Frustrating spins 2 and 5/2 on an edge-capped tetrahedron

Sites 1, 5 have spin s = 5/2; sites 2, 3, 4 have spin s = 2. H = Σ J Sᵢ·Sⱼ over 8 bonds:
J = 2 on 1–5, 2–3, 2–4
J = 1 on 1–3, 1–4, 2–5
J = x on 1–2, 3–4
As x rises from 0, bound the first point x* at which the ground state's total spin changes.

Bounds are rounded outwards (lower ones down, upper ones up), and the intercepts and slopes of the states' lines are rounded up. Percentages come from the printed bounds.

Write H = A + xB. For x ≤ 0, Lieb–Mattis applies to the sublattices {1,2} and {3,4,5}, of spins 5/2 + 2 = 9/2 and 2×2 + 5/2 = 13/2, so S = 2. Let E be the lowest energy with S = 2, and F that of the other 11 sectors. Certified diagonalization (<0.1 s) gives, at x = 0:
S | multiplets | energy ≥ | slope ⟨B⟩ ≤
0 | 18 | −37.971 | 4.642
1 | 51 | −44.361 | 8.695
2 | 75 | −50.690 | 8.861
3 | 85 | −46.245 | 8.829
4 | 82 | −40.303 | 8.802
5 | 70 | −32.857 | 8.786
The 6 sectors left out have energy ≥ −23.903.

Split B into solvable pieces:
  S₁·S₂ ≥ −2×(5/2 + 1) = −7
  S₃·S₄ ≥ −2×(2 + 1) = −6
So B ≥ −7 − 6 = −13. By Weyl, F ≥ −46.245 − 13x while E's state at x = 0 gives E ≤ −50.689 + 8.861x, so x* ≥ 4.444/21.861 ≥ 0.203.

E and F are concave, so they lie above their chords and below their states' lines ⟨A⟩ + x⟨B⟩. The spin holds while one of E's lines is under F's chords, and has changed once one of F's lines is under E's chords. A coarse scan first finds the spin changed at x = 2, so start there.
x = 2: E ≥ −35.424 with line −21.321 − 7.051x, and F ≥ −36.599 (S = 1) with line −17.694 − 9.451x.
  −50.689 + 8.861x minus F's chord is −4.444 at 0 and 3.632 at 2, so x* ≥ 2×4.444/8.076 ≥ 1.10.
  −17.694 − 9.451x minus E's chord is 32.996 at 0 and −1.172 at 2, so x* ≤ 2×32.996/34.168 ≤ 1.94.
x = 1.5: E ≥ −37.563 with line −50.391 + 8.553x, and F ≥ −37.192 (S = 1) with line −43.752 + 4.375x.
  [0, 1.5] is safe: at worst, at 1.5, −37.561 < −37.192.
  −50.391 + 8.553x minus F's chord is −0.3695 at 1.5 and 3.314 at 2, so x* ≥ 1.5 + 0.5×0.3695/3.6835 ≥ 1.55.
  −17.694 − 9.451x minus E's chord is 5.6925 at 1.5 and −1.172 at 2, so x* ≤ 1.5 + 0.5×5.6925/6.8645 ≤ 1.92.
x = 1.7: E ≥ −35.864 with line −50.205 + 8.437x, and F ≥ −36.338 (S = 1) with line −43.391 + 4.15x.
  −50.391 + 8.553x minus F's chord is −0.3695 at 1.5 and 0.4871 at 1.7, so x* ≥ 1.5 + 0.2×0.3695/0.8566 ≥ 1.5862.
  −43.752 + 4.375x minus E's chord is 0.3735 at 1.5 and −0.4505 at 1.7, so x* ≤ 1.5 + 0.2×0.3735/0.824 ≤ 1.5907.

So 1.5862 ≤ x* ≤ 1.5907. The width is 0.28% of the lower end, and Weyl's bound reached 13% of that end. To first order in x, S = 0 would cross at (−37.971 + 50.69)/(8.861 − 4.642) ≈ 3.01. Classical spins start to cant near 1.62. Further diagonalization finds a ground state with S = 1 at x = 1.6 and 2; S = 2 at x = 3, 5 and 10.